Hydrogen in a hard sphere with a square-planar field

In atomic units and without spin, H = ½p² − 1/r + 0.003(x⁴ − 6x²y² + y⁴) in the continuum ball r < 4, with ψ = 0 at its wall. Enclose E, the lowest level with L_z ≡ 1 mod 4 and odd parity in z. Levels are counted within that sector.

Bounds are rounded outwards (lower ones and floors down, upper ones up). Gaps come from the printed numbers.

Split off U = 0.003(x⁴ − 6x²y² + y⁴), which is at least −0.768 in the ball. The rest separates, and local energies bound its first levels:
level | orbital (m) | at least | with U = −0.768
1 | 3d (1) | 0.6213 | −0.1467
2 | 5g (−3) | 1.7299 | 0.9619
3 | 5g (1) | 1.7299 | 0.9619
4 | 4d (1) | 2.0684 | 1.3004
5 | 7i (−3) | 3.1156 | 2.3476

Try f = r²(4 − r)Y(2, 1), where Y(ℓ, m) are normalized spherical harmonics with Condon–Shortley signs.
  (x⁴ − 6x²y² + y⁴)Y(2, 1) = r⁴[−(8√42/231)Y(4, −3) + (4√30030/3003)Y(6, 5) + (4√182/1001)Y(6, −3)], and ⟨r⁴⟩ = 10752/143.
With ⟨½p²⟩ = 9/8 and ⟨1/r⟩ = 3/8, E ≤ 1.125 − 0.375 ≤ 0.7500, and the variance is 0.5796. Temple's bound E ≥ ⟨H⟩ − variance/(ρ − ⟨H⟩) needs a floor ρ under level 2 but above ⟨H⟩, and 0.9619 is one.

To raise it, replace U by sU − 0.768(1 − s), so that every level rises with s. A floor ρ for one level then stays valid at larger s. There, each negative root of (H − ρ)v = μ(H − ρ)²v in a basis gives a floor ρ + 1/μ for one of the levels below (Lehmann). With 168 polynomials, and each s chosen beforehand from their Ritz values:
s | floor used | new floors, from level 1 | seconds, given the matrices
1 | 2.3476 for level 5 | 0.6188, 1.6825, 1.7680, 2.0691 | 0.01
With ρ = 1.6825 as the floor for level 2, the single function f gives about 0.75000 − 0.5796/0.9325, so E ≥ 0.12. Three orthogonal functions, each normalized, do better:
function | row of H | row of H² | coefficient
r²(4 − r)Y(2, 1) | 0.75000, 0.49758, −0.05872 | 1.14214, 3.11508, −0.22019 | 100
r²(4 − r)(r − 14/5)Y(2, 1) | 0.49758, 2.55357, −0.04781 | 3.11508, 13.39517, −0.36521 | −23
r⁴(4 − r)Y(4, −3) | −0.05872, −0.04781, 2.11250 | −0.22019, −0.36521, 7.95202 | 1
That mixture has ⟨H⟩ ≈ 6554.53829/10530 ≈ 0.622463, ⟨H²⟩ ≈ 4158.79061/10530 ≈ 0.394947 and variance 0.007487, so 0.6154 ≤ E ≤ 0.6225.

Lehmann's lower bound is Temple's for the best mixture. Here it and Ritz's upper bound use polynomials in r, x, y and z that vanish at the wall, and Δ ≈ 1.06 is the distance to level 2.
degree | functions | Lehmann from 0.9619 | Lehmann from 1.6825 | Ritz | gap/Δ | seconds, given the matrices
3 | 1 | −2.0 | 0.12 | 0.76 | 0.60 | 0.003
4 | 2 | 0.598 | 0.6153 | 0.6219 | 0.0062 | 0.003
5 | 5 | 0.606 | 0.6165 | 0.6203 | 0.0036 | 0.003
6 | 8 | 0.6130 | 0.6176 | 0.6198 | 0.0021 | 0.003
7 | 14 | 0.6150 | 0.61823 | 0.61909 | 8.1e-4 | 0.003
9 | 30 | 0.618812 | 0.6188468 | 0.6188536 | 6.4e-6 | 0.003
11 | 55 | 0.6188438 | 0.6188499 | 0.6188522 | 2.2e-6 | 0.005
13 | 91 | 0.618851918 | 0.618851945 | 0.618851958 | 1.2e-8 | 0.008

The best function has ⟨x⁴ − 6x²y² + y⁴⟩ ≈ −1.68 (f has 0), and its largest weights are 0.9982 on Y(2, 1), 0.0014 on Y(4, −3), 3.3e-4 on Y(6, 5), 1.9e-5 on Y(6, −3) and 7.4e-6 on Y(4, 1) (uncertified).

Scaling the applied field:
factor | steps in s | level 2's floor before | after | lower | upper
0.1 | 0 | 1.6531 | 1.6531 | 0.621330 | 0.621331
0.3 | 1 | 1.4995 | 1.7166 | 0.621131 | 0.621132
0.7 | 1 | 1.1923 | 1.6977 | 0.620131 | 0.620133
1 | 1 | 0.9619 | 1.6825 | 0.618851 | 0.618852
1.3 | 1 | 0.7315 | 1.6665 | 0.617107 | 0.617108